Choosing operators to bound the splitting between two spin states: two empty orbitals and four lone pairs of glycolic acid with its C3–O4 bond stretched to 2.95 Å

Glycolic acid (C₂H₄O₃, SMILES OCC(=O)O, with its heavy atoms numbered from the left), with its C3–O4 bond stretched from 1.20 to 2.95 Å. Its heavy atoms lie in the xy plane. We keep 8 electrons in 6 localized RHF/6-31G orbitals, and freeze the other 32. Filled in the mean field: 1 = s(O4), 2 = sp(C3), 3 = p(O4), 4 = pz(O4). Empty: 5 = p′(O4), 6 = pz(C3).

Let a_p and b_p remove an up and a down electron from orbital p, and E_pq = a_p†a_q + b_p†b_q. Then H = Σ h_pq E_pq + ½ Σ (pq|rs) (E_pq E_rs − δ_qr E_ps) is defined by these rounded integrals, with h_pq = h_qp and (pq|rs) = (qp|rs) = (rs|pq). Any others are set to zero. That can drop small repulsion integrals, apart from their mean field, which we add to h. With that and the rounding, this H is only a model of the active space. Energies are in millihartree.
h11 = −5225, h22 = −2449, h33 = −4564, h44 = −4569, h55 = −4540, h66 = −1834, h12 = −22, h15 = 66, h23 = −1, h25 = 297, h46 = 34
(11|11) = 795, (11|22) = 222, (11|33) = 767, (11|44) = 768, (11|55) = 758, (11|66) = 171, (22|22) = 641, (22|33) = 219, (22|44) = 219, (22|55) = 243, (22|66) = 519, (33|33) = 797, (33|44) = 719, (33|55) = 710, (33|66) = 170, (44|44) = 800, (44|55) = 711, (44|66) = 170, (55|55) = 780, (55|66) = 187, (66|66) = 578
(12|12) = 3, (13|13) = 156, (14|14) = 157, (15|15) = 154, (25|25) = 21, (26|26) = 68, (34|34) = 40, (35|35) = 39, (45|45) = 39, (56|56) = 2
(11|12) = −2, (11|15) = 2, (11|25) = −69, (11|46) = −9, (22|15) = −31, (22|25) = 65, (22|46) = 3, (33|15) = −2, (33|25) = −63, (33|46) = −8, (44|15) = −2, (44|25) = −63, (44|46) = −9, (55|15) = −4, (55|25) = −68, (55|46) = −8, (66|12) = −2, (66|15) = −20, (66|25) = 56, (66|46) = 3
(12|15) = −19, (13|35) = −2, (14|16) = −2, (14|26) = 3, (23|35) = −5, (24|45) = −5, (26|56) = 10

Let E₁ be the lowest energy of this finite-basis H for 8 electrons with total spin 0 (sector 1), and E₂ that for 8 electrons with total spin 1 (sector 2), in the same orbitals. To bound E₂ − E₁ we need both energies from both sides. ⟨H⟩ is linear in the moments γ_pq = ⟨E_pq⟩ and Γ(pq|rs) = ⟨E_pq E_rs⟩ − δ_qr γ_ps, the spin-free one- and two-electron reduced density matrices (RDMs). As H is real, we can take the state to be real, with γ_pq = γ_qp and Γ(pq|rs) = Γ(rs|pq) = Γ(qp|sr). Minimizing ⟨H⟩ over all values of the moments that meet a chosen set of necessary conditions is a semidefinite program, and gives a lower bound (the variational 2-RDM method, or bootstrap).

Our operators are the excitations E_pq, the triplet excitations M_pq = √6 b_p†a_q, the singlet pairs S_pq = b_q a_p + b_p a_q, the triplet pairs T_pq = √6 a_q a_p, the hole pairs S† and T†, and c_p = √2 a_p and c†. The square roots only clear fractions. Averaging a state over all directions of its spin leaves γ and Γ unchanged, so we always do so, for trial states too. Then γ and Γ determine the averages of our operators' products. Normal ordering gives
⟨E_pq†E_rs⟩ = δ_pr γ_qs + Γ(qp|rs)
⟨M_pq†M_rs⟩ = 3δ_pr γ_qs − Γ(qp|rs) − 2Γ(qs|rp)
⟨S_pq†S_rs⟩ = Γ(pr|qs) + Γ(ps|qr)
⟨T_pq†T_rs⟩ = Γ(pr|qs) − Γ(ps|qr)
For holes, add 2δ_pq w_rs + 2δ_rs w_pq − δ_ps w_rq − δ_rq w_ps to each Γ(pq|rs), where w = δ − γ.

The N-representability conditions that we impose are:
- Sum rules, two for the number of electrons and one for the total spin: in sector 1, Σ γ_pp = 8, Σ_r Γ(pq|rr) = 7γ_pq and Σ_r Γ(pr|rq) = −2γ_pq, and in sector 2, Σ γ_pp = 8, Σ_r Γ(pq|rr) = 7γ_pq and Σ Γ(pq|qp) = −20.
- Box bounds: 0 ≤ γ_pp ≤ 2, 0 ≤ Γ(pp|qq) ≤ 4, and any other γ is within ±1 and Γ within ±2.
- ⟨A†A⟩ ≥ 0 for each single operator A above.
- The square O†O has ⟨O†O⟩ ≥ 0 for every real combination O of the operators in a chosen basis, so that their moment matrix ⟨A†B⟩ is positive semidefinite. It has a block for each type of operator, and the constant 1 counts as type E. Complete blocks give the P (S, T), Q (S†, T†) and G (E, M) conditions.

This H is small enough to diagonalize, so we do that first. To make a trial state for each sector, we take the main kets of its exact lowest state, and optimize and round their amplitudes. Each trial state, which we don't normalize, gives an upper bound. In its kets, pq creates the singlet pair a_p†b_q† + a_q†b_p†, pp creates a_p†b_p†, and a lone p creates a_p†.
ψ₁ = 100|11 22 33 44⟩ − 38|11 22 44 55⟩ − 34|11 22 33 55⟩ − 12|11 33 44 66⟩ + 5|11 44 55 66⟩ + 4|11 33 55 66⟩ − 3|22 33 44 55⟩ − |11 25 44 66⟩ − |11 33 44 55⟩
Its energy is U₁ ≈ −19677.626, and its correlation energy, counted from its first ket, is 41. The orbitals hold 2.00, 1.97, 1.77, 1.82, 0.41 and 0.03 electrons.

ψ₂ = 50|11 22 33 4 5⟩ − 6|11 33 66 4 5⟩ + |11 33 55 2 4⟩ − |11 33 66 2 4⟩
Its energy is U₂ ≈ −19751.560, and its correlation energy, counted from its first ket, is 8.6. The orbitals hold 2.00, 1.97, 2.00, 1.00, 1.00 and 0.03 electrons. We also solve each sector with complete blocks beforehand, and use those bounds and the exact energies to decide when to stop.

Each sector's gap is its U minus its lower bound, a gain is a rise of that bound, and the window on E₂ − E₁ is the sum of the two gaps. We use one basis for both sectors. We start with the operators that come nearest to annihilating ψ₁:
Block E: E12, E13, E14, E15, E16, E21, E23, E24, E25, E26, E36, E42, E46, E56, E66
Block M: all but M31, M32, M34, M35, M41, M42, M43, M45, M51, M52, M53, M54, M61, M62, M63, M64 and M65
Block S: S16, S26, S35, S36, S45, S46, S56, S66
Block S†: all but S33†, S36†, S44†, S46†, S55†, S56† and S66†
Block T: T16, T26, T35, T36, T45, T46, T56
Block T†: all but T36†, T46† and T56†
Block c: c6
Block c†: c1†, c2†, c4†
The bounds are then −21848 and −21864.

At each step we look for single operators or groups of up to three that would rule out either sector's minimizer, and shortlist them by cheap estimates that use the trial states. We try each candidate by solving both sectors again, and keep the one that narrows the window most per operator. Those that we show or work through are picked afterwards: the winner, the best for each sector alone, and a sample that favours the better ones. We give each with the lowest eigenvalue that its block would have at each sector's minimizer. It can gain only where that is negative. Choices are made before rounding, and ties or very near ties are broken arbitrarily. Gains, losses and computed bounds follow from the rounded gaps, so a very small gain or loss shows as zero. Moments, matrix entries, weights and other diagnostics are each rounded from unrounded values, so they can disagree in the last digits, or show as zero when small. Numbers are computed in floating point unless they are called proved. Proved bounds are rounded outwards, and their differences come from the printed numbers. By the minimizer we mean the optimal moments, taken near their analytic centre if they aren't unique.

Step 1. The gaps are 2170 and 2112. We try 21 candidates, and show 7.
The minimizer in sector 2 has Γ(13|13) = −2 (0.00 in ψ₂; coefficient 156 in ⟨H⟩, counting every term with this moment) and Γ(14|14) = −2 (0.00 in ψ₂; coefficient 157 in ⟨H⟩). For A = S11†, B = S33†, C = S44† and D = S55†,
⟨A†A⟩ = 4 − 4γ11 + 2Γ(11|11) = 0.00
⟨A†B⟩ = 2Γ(13|13) = −4, ⟨B†B⟩ = 4 − 4γ33 + 2Γ(33|33) = 0
⟨A†C⟩ = 2Γ(14|14) = −4, ⟨B†C⟩ = 2Γ(34|34) = −4, ⟨C†C⟩ = 4 − 4γ44 + 2Γ(44|44) = 0
⟨A†D⟩ = 2Γ(15|15) = −4, ⟨B†D⟩ = 2Γ(35|35) = −4, ⟨C†D⟩ = 2Γ(45|45) = −4, ⟨D†D⟩ = 4 − 4γ55 + 2Γ(55|55) = 0
So O = A + B + C + D has ⟨O†O⟩ = −48, against less than 0.1 in ψ₂.
add | eigenvalue in sector 1 | in sector 2 | gain in sector 1 | in sector 2
E51 | −2.1 | −1.8 | 297 | 293
E52 | −1.6 | −2.0 | 9 | 20
M41 | −7.3 | −7.3 | 310 | 309
M52 | −6.3 | −5.6 | 40 | 31
S33†, S44†, S55† | −14 | −15 | 1264 | 1265
S44† | −5.7 | −5.7 | 334 | 334
S55† | −6.0 | −6.5 | 352 | 353
We keep S33†, S44† and S55†.

Step 2. The gaps are 906 and 847. We try 22 candidates, and show 8.
The minimizer in sector 2 has Γ(26|56) = −2 (−0.02 in ψ₂; coefficient 20 in ⟨H⟩), Γ(55|66) = 1.92 (0.03 in ψ₂), γ22 = 1.03, γ66 = 1.00, Γ(22|66) = 0.08, Γ(26|62) = −0.04 and Γ(56|65) = −0.96. For O = M56 − 0.8 M62,
⟨O†O⟩ = [3γ66 − 2Γ(55|66) − Γ(56|65)] + 0.64[3γ22 − 2Γ(22|66) − Γ(26|62)] + 4.8Γ(26|56) = 0.12 + 1.90 − 9.60 = −7.58, against 3.7 in ψ₂.
add | eigenvalue 1 | eigenvalue 2 | gain 1 | gain 2
E33 | −1.6 | −1.3 | 4 | 13
E62 | −2.9 | −2.9 | 119 | 119
M61 | −5.9 | −5.8 | 16 | 14
M62 | −6.4 | −6.4 | 117 | 117
S22 | −3.9 | −3.9 | 134 | 134
S22, S25, S55 | −6.4 | −5.9 | 176 | 182
S46† | −3.6 | −3.9 | 19 | 20
S66† | −6.9 | −6.9 | 180 | 180
We keep S66†, which puts a singlet pair into pz(C3).

The dual solution is a certificate: it writes ⟨H⟩ as the bound plus nonnegative terms, such as weighted squares. A term's slack is its value in ψ, so the slacks add up to the gap and show where the bound, or ψ, falls short. In a tight certificate, an operator's square can therefore have a large weight only if the operator nearly annihilates ψ. A certificate's split into squares isn't unique, so squares that we quote in different places can come from different splits.

Step 3. The gaps are 726 and 667. We try 24 candidates, and show 6.
Sector 2. Slack in each block or other part of the certificate, leaving out any that rounds to zero: box bounds 22, M 7, S 4, S† 623, T† 11.
The minimizer in sector 1 has Γ(33|44) = 0.05 (3.17 in ψ₁) and Γ(33|46) = 2 (0.00 in ψ₁; coefficient −16 in ⟨H⟩). For A = E33, B = E44, C = E46 and D = E55,
⟨A†A⟩ = γ33 + Γ(33|33) = 1.07
⟨A†B⟩ = Γ(33|44) = 0.05, ⟨B†B⟩ = γ44 + Γ(44|44) = 1.01
⟨A†C⟩ = Γ(33|46) = 2, ⟨B†C⟩ = γ46 + Γ(44|46) = 2.09, ⟨C†C⟩ = γ66 + Γ(46|64) = 1.99
⟨A†D⟩ = Γ(33|55) = 1.95, ⟨B†D⟩ = Γ(44|55) = 1.97, ⟨C†D⟩ = Γ(46|55) = 0.13, ⟨D†D⟩ = γ55 + Γ(55|55) = 3.87
So O = A + B − 0.9C − 0.6D has ⟨O†O⟩ = −6.7, against 13 in ψ₁.
add | eigenvalue 1 | eigenvalue 2 | gain 1 | gain 2
1 | −0.30 | −0.87 | 8 | 22
E33, E44, E55 | −2.5 | −2.4 | 202 | 204
E62 | −1.8 | −1.7 | 12 | 12
S11, S44 | −2.4 | −3.2 | 5 | 5
S46† | −4.1 | −4.4 | 22 | 22
S56† | −0.92 | −1.0 | 2 | 16
We keep E33, E44 and E55. The new certificate in sector 2 has E33 in the square of E66 − 0.34 E33 − 0.33 E44 − 0.3 E55 + …, with weight 240.

Step 4. The gaps are 524 and 463. We try 17 candidates, and show 9.
Sector 2. Slack by part: box bounds 27, single operators 7, E 421, S† 1, T 1, T† 6.
Sector 2. Terms with most slack, taking at most one from each block: the square of E66 − 0.33 E33 − 0.32 E44 − 0.32 E55 + … with weight 256 has 420.
The minimizer in sector 1 has Γ(22|22) = 0 (1.97 in ψ₁), Γ(44|44) = 0.00 (1.82 in ψ₁), γ22 = 0.97 (1.97 in ψ₁), γ44 = 0.99 and Γ(22|44) = 1.77. For O = E22 − E44,
⟨O†O⟩ = [γ22 + Γ(22|22)] + [γ44 + Γ(44|44)] − 2Γ(22|44) = 0.97 + 0.99 − 3.54 = −1.58, against 0.41 in ψ₁.
add | eigenvalue 1 | eigenvalue 2 | gain 1 | gain 2
E11 | −0.39 | −0.40 | 66 | 73
E22 | −1.5 | −1.6 | 497 | 439
E61 | −1.6 | −1.6 | 8 | 8
E62 | −1.7 | −1.6 | 12 | 12
M61 | −5.9 | −5.9 | 18 | 17
M62 | −1.1 | −1.0 | 11 | 12
S11 | −1.6 | −1.8 | 4 | 5
S11, S12 | −2.4 | −2.6 | 13 | 13
S46† | −3.9 | −4.0 | 21 | 22
We keep E22, which counts the electrons in sp(C3). The sum E22 + E66 counts the electrons in sp(C3) and pz(C3) together, and that number fluctuates much less than its parts: its variance is 0.00047 in ψ₁, against 0.057 for E22 alone. The new certificate in sector 1 has E22 in the square of E66 + 0.67 E22 − 0.34 E33 + 0.29 E25 + …, with weight 267, and its cross terms with E22 supply 103 of the coefficient 130 of Γ(22|25) in ⟨H⟩.

Step 5. The gaps are 26.86 and 24.05. We try 19 candidates, and show 7.
The minimizer in sector 1 has Γ(56|56) = 1.64 (0.00 in ψ₁; coefficient 2 in ⟨H⟩), γ55 = 0.44, γ66 = 0.10, Γ(55|66) = 0.14 and Γ(56|65) = −0.04. For O = M56 + 0.9 M65,
⟨O†O⟩ = [3γ66 − 2Γ(55|66) − Γ(56|65)] + 0.81[3γ55 − 2Γ(55|66) − Γ(56|65)] − 5.4Γ(56|56) = 0.06 + 0.87 − 8.86 = −7.93, against 1.0 in ψ₁.
add | eigenvalue 1 | eigenvalue 2 | gain 1 | gain 2
M41 | −6.0 | −5.8 | 17.22 | 16.32
M61 | −4.9 | −4.8 | 17.15 | 17.34
M65 | −4.4 | −0.0030 | 2.01 | 0.00
S11 | −2.4 | −2.4 | 6.36 | 7.14
S46† | −4.3 | −4.3 | 20.12 | 19.97
T12 | −0.62 | −0.57 | 3.81 | 6.91
T46† | −1.8 | −1.5 | 11.88 | 11.76
We keep S46†, which puts a singlet pair into pz(O4) and pz(C3).

Step 6. The gaps are 6.74 and 4.08. We try 26 candidates, and show 10.
Sector 1. Slack by part: E 2.2, M 0.1, S† 4.0, T† 0.4.
Sector 1. Terms with most slack: the square of S22† + 0.76 S25† − 0.4 S11† + 0.4 S66† + … with weight 5.6 has 2.5; the square of E66 + 0.67 E22 − 0.34 E44 − 0.34 E33 + … with weight 267 has 2.0.
The minimizer in sector 1 has Γ(26|26) = −0.37 (−0.24 in ψ₁; coefficient 68 in ⟨H⟩), Γ(66|66) = 0.007 (0.029 in ψ₁) and Γ(22|22) = 1.90. For O = S66 + 0.2 S22,
⟨O†O⟩ = 2Γ(66|66) + 0.08Γ(22|22) + 0.8Γ(26|26) = 0.014 + 0.152 − 0.296 = −0.130, against 0.025 in ψ₁.
add | eigenvalue 1 | eigenvalue 2 | gain 1 | gain 2
E45, E54, E62 | −0.18 | −0.022 | 1.18 | 0.77
E52 | −0.034 | −0.050 | 0.23 | 2.03
E62 | −0.055 | −0.013 | 1.09 | 0.76
M52 | −0.053 | −0.12 | 0.07 | 1.54
M53 | −0.00081 | −0.014 | 0.00 | 0.01
M62 | −0.059 | −0.038 | 0.07 | 0.78
M65 | −4.0 | −0.0030 | 1.82 | 0.01
S22 | −0.13 | −0.062 | 1.76 | 1.23
S44 | −0.32 | −0.011 | 0.88 | 0.01
T56† | −0.10 | −0.10 | 0.08 | 0.85
We keep S22, which takes a singlet pair from sp(C3). To see why S66 and S22 go together, note that S66|11 33 44 66⟩ = S22|11 22 33 44⟩. These kets have amplitudes −12 and 100 in ψ₁, so they cancel in S66 + 0.12 S22. Its square averages to 0.00073 in ψ₁, against 0.058 for S66 alone. The new certificate in sector 1 has S22 in the square of S66 + 0.14 S22 + …, with weight 28, and its cross terms with S22 supply 16 of the coefficient 68 of Γ(26|26) in ⟨H⟩.

Step 7. The gaps are 4.98 and 2.854. We try 26 candidates, and show 8.
Sector 1. Terms with most slack: the square of S25† − 0.37 S12† − 0.35 S11† + 0.3 S66† + … with weight 5.0 has 2.0; the square of E66 + 0.76 E22 − 0.39 E44 − 0.39 E33 + … with weight 218 has 1.0.
The minimizer in sector 1 has Γ(26|54) = 0.110 (0.00 in ψ₁; coefficient 0 in ⟨H⟩), Γ(26|65) = 0.042 (0.00 in ψ₁; coefficient 20 in ⟨H⟩), Γ(45|65) = −0.06 (0.00 in ψ₁; coefficient 0 in ⟨H⟩), γ55 = 0.43, γ66 = 0.081, Γ(26|62) = −0.04, Γ(45|54) = −0.23 and Γ(56|65) = −0.04. For O = E26 − 0.8 E56 − 0.6 E45,
⟨O†O⟩ = [γ66 + Γ(26|62)] + 0.64[γ66 + Γ(56|65)] + 0.36[γ55 + Γ(45|54)] − 1.6Γ(26|65) − 1.2Γ(26|54) + 0.96Γ(45|65) = 0.041 + 0.026 + 0.072 − 0.067 − 0.132 − 0.058 = −0.118, against 0.11 in ψ₁.
add | eigenvalue 1 | eigenvalue 2 | gain 1 | gain 2
E45 | −0.061 | −0.026 | 0.11 | 0.010
E45, E62 | −0.062 | −0.040 | 0.12 | 0.031
E52 | −0.011 | −0.034 | 0.46 | 1.599
E65 | −1.1 | −0.0010 | 1.63 | 0.002
M35 | −0.024 | −0.015 | 0.00 | 0.025
M42 | −0.12 | −0.0051 | 0.18 | 0.030
S25, S55 | −2.2 | −0.094 | 2.31 | 0.246
S44 | −0.26 | −0.00021 | 0.61 | 0.001
We keep E52, which moves an electron from sp(C3) to p′(O4).

Step 8. The gaps are 4.52 and 1.255. We try 27 candidates, and show 8.
The minimizer in sector 2 has Γ(22|46) = 0.20 (0.00 in ψ₂; coefficient 6 in ⟨H⟩) and Γ(24|62) = −0.10 (0.00 in ψ₂; coefficient 0 in ⟨H⟩). For A = T26, B = T56 and C = T24,
⟨A†A⟩ = Γ(22|66) − Γ(26|62) = 0.013
⟨A†B⟩ = Γ(25|66) − Γ(26|65) = −0.030, ⟨B†B⟩ = Γ(55|66) − Γ(56|65) = 0.08
⟨A†C⟩ = Γ(22|46) − Γ(24|62) = 0.30, ⟨B†C⟩ = Γ(25|46) − Γ(26|45) = 0.12, ⟨C†C⟩ = Γ(22|44) − Γ(24|42) = 5.29
So O = A + 0.4B − 0.07C has ⟨O†O⟩ = −0.021, against 0.017 in ψ₂.
add | eigenvalue 1 | eigenvalue 2 | gain 1 | gain 2
E64 | −0.092 | −0.0088 | 0.43 | 0.098
M54, M62, M65 | −1.9 | −0.039 | 1.52 | 0.332
M62 | −0.068 | −0.0020 | 0.20 | 0.002
M65 | −1.8 | −0.000004 | 1.05 | 0.000
S25 | −0.39 | −0.037 | 1.74 | 0.505
S33 | −0.079 | −0.000011 | 0.28 | 0.000
S36†, S56† | −0.085 | −0.029 | 0.01 | 0.054
T24 | −0.10 | −0.020 | 0.08 | 0.001
We keep S25, which takes a singlet pair from sp(C3) and p′(O4). The new certificate in sector 1 has S25 in the square of S66 + 0.15 S22 + 0.05 S25 + …, with weight 54, and its cross terms with S25 supply 11 of the coefficient 20 of Γ(26|56) in ⟨H⟩.

Step 9. The gaps are 2.782 and 0.750. We try 27 candidates, and show 6.
The minimizer in sector 1 has γ46 = 0.19 (0.00 in ψ₁; coefficient 68 in ⟨H⟩). For A = E24, B = E26, C = E42 and D = E62,
⟨A†A⟩ = γ44 + Γ(24|42) = 0.029
⟨A†B⟩ = γ46 + Γ(24|62) = 0.011, ⟨B†B⟩ = γ66 + Γ(26|62) = 0.049
⟨A†C⟩ = Γ(24|24) = 0.066, ⟨B†C⟩ = Γ(24|26) = 0.031, ⟨C†C⟩ = γ22 + Γ(24|42) = 0.162
⟨A†D⟩ = Γ(24|26) = 0.031, ⟨B†D⟩ = Γ(26|26) = −0.282, ⟨C†D⟩ = Γ(24|62) = −0.18, ⟨D†D⟩ = γ22 + Γ(26|62) = 1.93
So O = A − 0.7B − 0.4C − 0.16D has ⟨O†O⟩ = −0.019, against 0.063 in ψ₁.
add | eigenvalue 1 | eigenvalue 2 | gain 1 | gain 2
E62 | −0.013 | −0.0025 | 0.046 | 0.020
E63 | −0.046 | 0 | 0.057 | 0.000
E64 | −0.057 | −0.0072 | 0.328 | 0.122
S11 | −0.00075 | 0 | 0.028 | 0.000
T24 | −0.056 | −0.018 | 0.199 | 0.031
T36† | −0.018 | −0.038 | 0.003 | 0.065
We keep E64, which moves an electron from pz(O4) to pz(C3).

Step 10. The gaps are 2.454 and 0.628. We try 27 candidates, and show 6.
The minimizer in sector 1 has Γ(56|56) = 0.71 (0.00 in ψ₁; coefficient 2 in ⟨H⟩), γ55 = 0.41, γ66 = 0.05 and Γ(56|65) = −0.05. For O = E56 − 0.8 E65,
⟨O†O⟩ = [γ66 + Γ(56|65)] + 0.64[γ55 + Γ(56|65)] − 1.6Γ(56|56) = 0.00 + 0.23 − 1.14 = −0.91, against 0.28 in ψ₁.
add | eigenvalue 1 | eigenvalue 2 | gain 1 | gain 2
E32 | −0.022 | −0.012 | 0.069 | 0.066
E34 | −0.0087 | −0.034 | 0.000 | 0.000
E35 | −0.014 | −0.095 | 0.001 | 0.001
E63 | −0.025 | −0.000001 | 0.010 | 0.000
E65 | −0.55 | −0.000082 | 0.165 | 0.000
M32 | −0.031 | −0.032 | 0.023 | 0.065
We keep E65, which moves an electron from p′(O4) to pz(C3).

With 14 operators added, the gaps are 2.289 and 0.628. We stop here, because little is left to gain in this way. Complete blocks would leave 1.865 and 0.367.

The sum-of-squares certificate for the conditions that we chose, rounded to rational numbers and verified in exact arithmetic, proves E₁ ≥ −19679.915. These are some of its main squares:
weight | operator | slack
303 | S11† + 0.13 S44† + 0.13 S33† + 0.13 S55† + … | 0.03
190 | E66 + 0.86 E22 − 0.43 E44 − 0.43 E33 + … | 0.57
79 | S22† + 0.25 S25† + 0.13 S66† + 0.06 S55† + … | 0.79
50 | S66 + 0.13 S22 + 0.05 S25 + … | 0.05
Since S11† puts an electron into the nearly full s(O4), it nearly annihilates ψ₁, and its square averages to only 0.0028 there.
The sum E22 + E66 counts the electrons in sp(C3) and pz(C3) together, and that number fluctuates much less than its parts: its variance is 0.00047 in ψ₁, against 0.058 for E66 alone.
Note that S22†|11 33 44 66⟩ = S66†|11 22 33 44⟩. These kets have amplitudes −12 and 100 in ψ₁, so they cancel in S22† + 0.12 S66†. Its square averages to 0.00042 in ψ₁, against 0.058 for S22† alone.

The sum-of-squares certificate for the conditions that we chose, rounded to rational numbers and verified in exact arithmetic, proves E₂ ≥ −19752.189. These are some of its main squares:
weight | operator | slack
150 | E66 + 0.99 E22 − 0.5 E33 − 0.5 E44 + … | 0.06
89 | S26 + 0.19 S56 − 0.03 S16 + … | 0.002
65 | S66 + 0.12 S22 + 0.04 S25 + … | 0.01
27 | T26 + 0.22 T56 + … | 0.01
The sum E22 + E66 counts the electrons in sp(C3) and pz(C3) together, and that number fluctuates much less than its parts: its variance is 0.00079 in ψ₂, against 0.057 for E66 alone.

With the trial states, we have proved −19679.915 ≤ E₁ ≤ −19677.625 and −19752.189 ≤ E₂ ≤ −19751.560, and so −74.564 ≤ E₂ − E₁ ≤ −71.645. In particular, sector 2 is the lower. This holds for this rounded H, and is not a bound for the real molecule. Our earlier diagonalization gave E₂ − E₁ ≈ −73.797.